A one-dimensional cluster A₂B₂ with contact forces

The real line holds two bosons A of mass 1 and two bosons B of mass 1. H = Σpᵢ²/2mᵢ + Σgᵢⱼδ(xᵢ − xⱼ) over six pairs (ħ = 1), where g(AA) = −2, g(AB) = −3 and g(BB) = −2. Is A₂B₂ stable, and where is the bottom E of its spectrum?

Decimal bounds, including those on the margin of stability, are rounded outwards (lower ones down, upper ones up). Percentages come from the printed bounds.

A pair of reduced mass μ has the cusp exp(−κ|x|), with κ = −μg: κ(AA) = 2 × 1/2 = 1, κ(AB) = 3 × 1/2 = 3/2 and κ(BB) = 2 × 1/2 = 1. So A₂ is bound at −½ × 1 × 2 = −1, AB is bound at −½ × 3/2 × 3 = −9/4 and B₂ is bound at −½ × 1 × 2 = −1.

Hall–Post: the internal kinetic energy is the sum of the pairs' relative ones with weights (mᵢ + mⱼ)/4, and each weight divides that pair's energy. That gives E ≥ −1/(1/2) − 4 × (9/4)/(1/2) − 1/(1/2) = −22.

Barta: E is at least the least Hψ/ψ of any positive ψ. The product ψ of the six cusps cancels every δ, and decays in each gap at the rate a = Σκ of the pairs spanning it. With vᵢ = −∂ᵢ ln ψ/mᵢ, the four orderings up to reflection have
ordering | a | v | Hψ/ψ = −Σ½mv² | probability
AABB | 4, 6, 4 | −4, −2, 2, 4 | −8 − 2 − 2 − 8 = −20 | 5/17
ABAB | 4, 5, 4 | −4, −1, 1, 4 | −8 − 1/2 − 1/2 − 8 = −17 | 6/17
ABBA | 4, 5, 4 | −4, −1, 1, 4 | −8 − 1/2 − 1/2 − 8 = −17 | 3/17
BAAB | 4, 5, 4 | −4, −1, 1, 4 | −8 − 1/2 − 1/2 − 8 = −17 | 3/17
The least value, in AABB, proves E ≥ −20. The probabilities go as 1/Πa, halved for ABBA and BAAB with no separate mirror image, and averaging gives E ≤ −304/17 ≤ −17.8823.

The v need not be a gradient. Squaring ∂ᵢ + mᵢvᵢ proves E ≥ −max Σ½mv² whenever the separation speeds of two neighbours, before and after their exchange, add up to at least −2g: 4 for AA, 6 for AB and 4 for BB. The optimum rounds to this, with v reversed and negated in mirror images.
ordering | v | Σ½mv²
AABB | −3.82, −1.82, 1.82, 3.82 | 17.9048
ABAB | −4.07, −1.18, 1.18, 4.07 | 17.9573
ABBA | −4.11, −1, 1, 4.11 | 17.8921
BAAB | −4.11, −1, 1, 4.11 | 17.8921
In ABAB, for instance, AB has 2.89 + 3.11 = 6 with BAAB, BA has 2.36 + 3.64 = 6 with AABB and AB has 2.89 + 3.11 = 6 with ABBA. Hence E ≥ −17.9573.

For an upper bound, let the rate in a gap depend freely on the two groups that it separates: a = 4 for A–AB₂, 4 for B–A₂B, 5.8 for A₂–B₂ and 5.1 for AB–AB.
ordering | probability, rounded to sum to 1 | v | Σ½mv² | contacts Σga
AABB | 0.3053 | −4, −1.8, 1.8, 4 | 19.24 | −8 − 17.4 − 8 = −33.4
ABAB | 0.3473 | −4, −1.1, 1.1, 4 | 17.21 | −12 − 15.3 − 12 = −39.3
ABBA | 0.1737 | −4, −1.1, 1.1, 4 | 17.21 | −12 − 10.2 − 12 = −34.2
BAAB | 0.1737 | −4, −1.1, 1.1, 4 | 17.21 | −12 − 10.2 − 12 = −34.2
The unrounded entries give E ≤ −17.8970, and sums of 3, 8 and 24 such functions, with identical particles told apart and then symmetrized, give −17.9004, −17.9048 and −17.9064 (0.89 s).

Against E ≤ −17.9064, relative gaps are 23% for Hall–Post, 12% for Barta and 0.068% for the unrounded v, whose bound is −17.9185 (10 ms). Uncertified, the optimum's multipliers (and the trial state) give probability 0.343 (0.348) to ABAB, 0.319 (0.310) to AABB and 0.169 (0.171) to ABBA, the trial state's three likeliest orderings, while ⟨δ⟩ is 2.08 (2.10) for AA, 2.29 (2.29) for AB and 2.08 (2.10) for BB.

The same bound on the fragments gives thresholds of at least −7.2074 for A + AB₂, at least −7.2074 for B + A₂B, −9/2 for AB + AB and −2 for A₂ + B₂. So A₂B₂ is stable, by at least 10.6990, or about 60% of |E|.